Quantum Max Cut on a graph with 7 vertices and 15 edges

On 7 qubits, hᵢⱼ = (1 − SWAPᵢⱼ)/2 projects on a singlet. Bound the top eigenvalue λ of Σ hᵢⱼ over the 15 edges 1–2, 1–3, 1–4, 2–3, 2–4, 2–5, 3–4, 3–5, 3–7, 4–5, 4–6, 4–7, 5–6, 5–7, 6–7.

Bounds are rounded outwards (lower ones down, upper ones up). Percentages come from the printed bounds, and the share of λ that the matching achieves is rounded down.

Any state's score bounds λ from below. A maximum cut, {1,2,6,7} | {3,4,5}, misses 1–2, 3–4, 3–5, 4–5, 6–7, and scores 10/2 as a product state. Singlets on the matching 2–5, 3–7, 4–6 leave 1/4 on the other edges, and score 3 + 12/4 = 6.

From above, a star of d edges has Σh ≤ (d+1)/2, so the positive parts of 2⟨h⟩ − 1 form a fractional matching. Its dual, yᵢ + yⱼ ≥ 1 with y = 1/2 on every vertex, gives λ ≤ (15 + 3.5)/2 = 9.25.

Squares of Hermitian operators are nonnegative, and expand by h² = h and {hᵢⱼ, hᵢₖ} = (hᵢⱼ + hᵢₖ − hⱼₖ)/2. Images are under (1 6)(2 7)(3 5).
  (2 − (h₁₂ + h₁₃ + h₁₄))² = 4 − 2(h₁₂ + h₁₃ + h₁₄) − 0.5(h₂₃ + h₂₄ + h₃₄), weight 12, 2 images
  (2 − (h₁₂ + h₂₃ + h₂₄ + h₂₅))² = 4 − 1.5(h₁₂ + h₂₃ + h₂₄ + h₂₅) − 0.5(h₁₃ + h₁₄ + h₁₅ + h₃₄ + h₃₅ + h₄₅), weight 60, 2 images
  (6 − 3(h₁₃ + h₂₃ + h₃₇) − 2(h₃₄ + h₃₅))² = 36 − 12(h₁₃ + h₂₃ + h₃₇) − 9(h₃₄ + h₃₅) − 4.5(h₁₂ + h₁₇ + h₂₇) − 3(h₁₄ + h₁₅ + h₂₄ + h₂₅ + h₄₇ + h₅₇) − 2h₄₅, weight 12, 2 images
  (3 − 2(h₁₂ + h₁₄ + h₂₄))² = 9 − 6(h₁₂ + h₁₄ + h₂₄), weight 18, 2 images
  (3 − 2(h₁₃ + h₁₄ + h₃₄))² = 9 − 6(h₁₃ + h₁₄ + h₃₄), weight 13, 2 images
The weighted sum is ≥ 0, with constant 2×12×4 + 2×60×4 + 2×12×36 + 2×18×9 + 2×13×9 = 1998. Dropping non-edges, each coefficient of −h should reach 276:
  1–2, 6–7: 12×2 + 60×1.5 + 12×4.5 + 18×6 = 276
  1–3, 5–6: 12×2 + 60×0.5 + 12×12 + 13×6 = 276
  1–4, 4–6: 12×2 + 60×0.5 + 12×3 + 18×6 + 13×6 = 276
  2–3, 5–7: 12×0.5 + 60×1.5 + 12×12 + 12×3 = 276
  2–4, 4–7: 12×0.5 + 60×1.5 + 2×12×3 + 18×6 = 276
  2–5, 3–7: 60×1.5 + 12×3 + 12×12 = 270, short by 6 each
  3–4, 4–5: 12×0.5 + 2×60×0.5 + 12×9 + 12×2 + 13×6 = 276
  3–5: 2×60×0.5 + 2×12×9 = 276
Since h ≤ 1, λ ≤ (1998 + 12)/276 < 7.2827.

Diagonalization certifies 6.75513 ≤ λ ≤ 6.75514. Measured from the lower end, the stars are 37% off and these squares 7.8%. At level k of a hierarchy, a semidefinite program finds the best sum of squares of degree-k polynomials in Paulis or swaps:
  Pauli level 1 (12 moments): λ ≤ 8.2839, 23% off
  swap level 1 (69 moments): λ ≤ 6.9039, 2.2% off
  Pauli level 2 (69 moments): λ ≤ 6.8664, 1.6% off
  swap level 2 (125 moments, 0.5 s): λ ≤ 6.75514, <0.001% off

Uncertified ⟨h⟩ at swap level 1 (in brackets, the top eigenstate), for one edge of each symmetry class: 0.51 (0.29) on 1–2, 0.55 (0.63) on 1–3, 0.55 (0.56) on 1–4, 0.30 (0.31) on 2–3, 0.37 (0.50) on 2–4, 0.76 (0.74) on 2–5, 0.25 (0.19) on 3–4, 0.33 (0.30) on 3–5. The relaxation puts 7.737 on the 21 pairs within {1…7}, where a total spin ≥ 1/2 allows (7 − 1)(7 + 3)/8 = 7.5. That constraint alone gives 6.8067, closing 65% of the gap.

Total spin 7/2 scores 0. For each lower total spin S, the top eigenvalue, and its bound from swap level 1 with ⟨hS²⟩ = S(S+1)⟨h⟩ imposed:
  S = 5/2, irrep [6,1], dimension 7 − 1 = 6: 3.5; bound 3.501
  S = 3/2, irrep [5,2], dimension 21 − 7 = 14: x/2 ≈ 5.671, where x³ − 28x² + 257x − 772 = 0; bound 5.672
  S = 1/2, irrep [4,3], dimension 35 − 21 = 14: 6.755; bound 6.789
Only S = 1/2 has a bound reaching λ.

By the printed squares alone, the matching achieves 6/7.2827 ≥ 82.3% of λ.